Intermediate Hamiltonians for a spiked oscillator

In the continuum in three dimensions, H = −∇² + V(r) (ħ = 1, mass ½), with V(r) = r² + 10/r⁴. Bound the lowest level E with ℓ = 0 and with ℓ = 1, by splitting off a solvable harmonic Hamiltonian H₀ and projecting the rest on N functions. Errors, in brackets, are relative to the kinetic energy.

Bounds are rounded outwards (lower ones down, upper ones up). Errors come from the printed numbers.

Write H = H₀ + W with W > 0. By Cauchy–Schwarz, W ≥ Σ|i⟩(B⁻¹)ᵢⱼ⟨j| for any N functions, where Bᵢⱼ = ⟨i|1/W|j⟩. Bazley takes H₀'s lowest eigenstates, so the levels are bounded below by those of an N×N matrix, but capped at the first level of H₀ that is left out. Ritz's upper bound uses ⟨i|W|j⟩ in place of B⁻¹. Integrals and eigenvalues are enclosed in interval arithmetic, and errors are measured from the middle of a validated node count's interval. The tables give that matrix's lowest eigenvalue, the cap, and the resulting bounds.

For ℓ = 0, 6.60662 < E < 6.60663, with a kinetic energy near 1.30, and the next level is between 11.1375 and 11.1376, with a kinetic energy near 3.46. The base potential r² leaves W = 10/r⁴. H₀'s levels begin 3, 7 and 11, and its first two reduced radial functions are r e^(−r²/2) and (1 − 2r²/3)r e^(−r²/2). In the first, ⟨1/W⟩ = 3/8 = 0.375, whose inverse 2.66667 replaces a ⟨W⟩ that diverges. For N = 2, with normalized functions, B ≈ [[0.3750000, −0.6123724], [−0.6123724, 1.875000]] and B⁻¹ ≈ [[5.71428, 1.86628], [1.86628, 1.14286]].
N | matrix's lowest | cap | lower | Ritz | lower, next level
1 | 5.667 | 7 | 5.66 (73%) | infinite | 7.00 (120%)
2 | 6.5405 | 11 | 6.540 (5.1%) | not tried | 10.31 (24%)
3 | 6.5418 | 15 | 6.541 (5.0%) | not tried | 10.91 (6.6%)
4 | 6.5492 | 19 | 6.549 (4.4%) | not tried | 10.93 (6.0%)
6 | 6.5734 | 27 | 6.573 (2.6%) | not tried | 11.01 (3.7%)

Lowering the base to r² − 6 makes W more nearly constant, but lowers the caps. In its lowest state, ⟨1/W⟩ ≈ 0.0756202, whose inverse 13.2240 replaces a ⟨W⟩ that diverges. For N = 2, with normalized functions, B ≈ [[0.07562018, −0.04396723], [−0.04396723, 0.1115167]] and B⁻¹ ≈ [[17.1570, 6.76440], [6.76440, 11.6342]].
N | matrix's lowest | cap | lower | Ritz | lower, next level
1 | 10.224 | 1 | 1.00 (431%) | infinite | 1.0 (293%)
2 | 6.5885 | 5 | 5.00 (124%) | not tried | 5.00 (177%)
3 | 6.5871 | 9 | 6.587 (1.5%) | not tried | 9.00 (62%)
4 | 6.5897 | 13 | 6.589 (1.4%) | not tried | 11.092 (1.3%)
6 | 6.59773 | 21 | 6.5977 (0.69%) | not tried | 11.109 (0.83%)
The cap sets the lower bound on E at N = 1 and 2.
The lowered base gives the better lower bound on E at N = 3, 4 and 6.

For ℓ = 1, 7.22352 < E < 7.22353, with a kinetic energy near 1.86, and the next level is between 11.67737 and 11.67738, with a kinetic energy near 3.93. With the base r², H₀'s levels begin 5, 9 and 13, and its first two reduced radial functions are r²e^(−r²/2) and (1 − 2r²/5)r²e^(−r²/2). In the first, ⟨1/W⟩ = 7/8 = 0.875, whose inverse 1.14286 replaces ⟨W⟩ = 40/3 ≈ 13.3333. For N = 2, with normalized functions, B ≈ [[0.8750000, −1.106797], [−1.106797, 2.975000]] and B⁻¹ ≈ [[2.15873, 0.803118], [0.803118, 0.634920]].
N | matrix's lowest | cap | lower | Ritz | lower, next level
1 | 6.143 | 9 | 6.14 (58%) | 18.4 (601%) | 9.00 (68%)
2 | 6.921 | 13 | 6.92 (16%) | 7.276 (2.8%) | 9.87 (46%)
3 | 7.14996 | 17 | 7.149 (4.0%) | 7.246 (1.2%) | 11.10 (15%)
4 | 7.2038 | 21 | 7.203 (1.1%) | 7.246 (1.2%) | 11.55 (3.2%)
6 | 7.21993 | 29 | 7.2199 (0.19%) | 7.239 (0.83%) | 11.663 (0.37%)

Lowering the base to r² − 6 makes W more nearly constant, but lowers the caps. In its lowest state, ⟨1/W⟩ ≈ 0.1115193, whose inverse 8.96706 replaces ⟨W⟩ = 58/3 ≈ 19.3333. For N = 2, with normalized functions, B ≈ [[0.11151927, −0.034055236], [−0.034055236, 0.12249685]] and B⁻¹ ≈ [[9.798964, 2.724201], [2.724201, 8.920828]].
N | matrix's lowest | cap | lower | Ritz | lower, next level
1 | 7.967 | 3 | 3.00 (227%) | 18.4 (601%) | 3.00 (221%)
2 | 7.22019 | 7 | 7.00 (12%) | 7.276 (2.8%) | 7.00 (119%)
3 | 7.21912 | 11 | 7.2191 (0.24%) | 7.246 (1.2%) | 11.00 (17%)
4 | 7.22110 | 15 | 7.2211 (0.13%) | 7.246 (1.2%) | 11.6694 (0.20%)
6 | 7.22150 | 23 | 7.2215 (0.11%) | 7.239 (0.83%) | 11.6711 (0.16%)
The cap sets the lower bound on E at N = 1 and 2.
The lowered base gives the better lower bound on E at N = 2, 3, 4 and 6.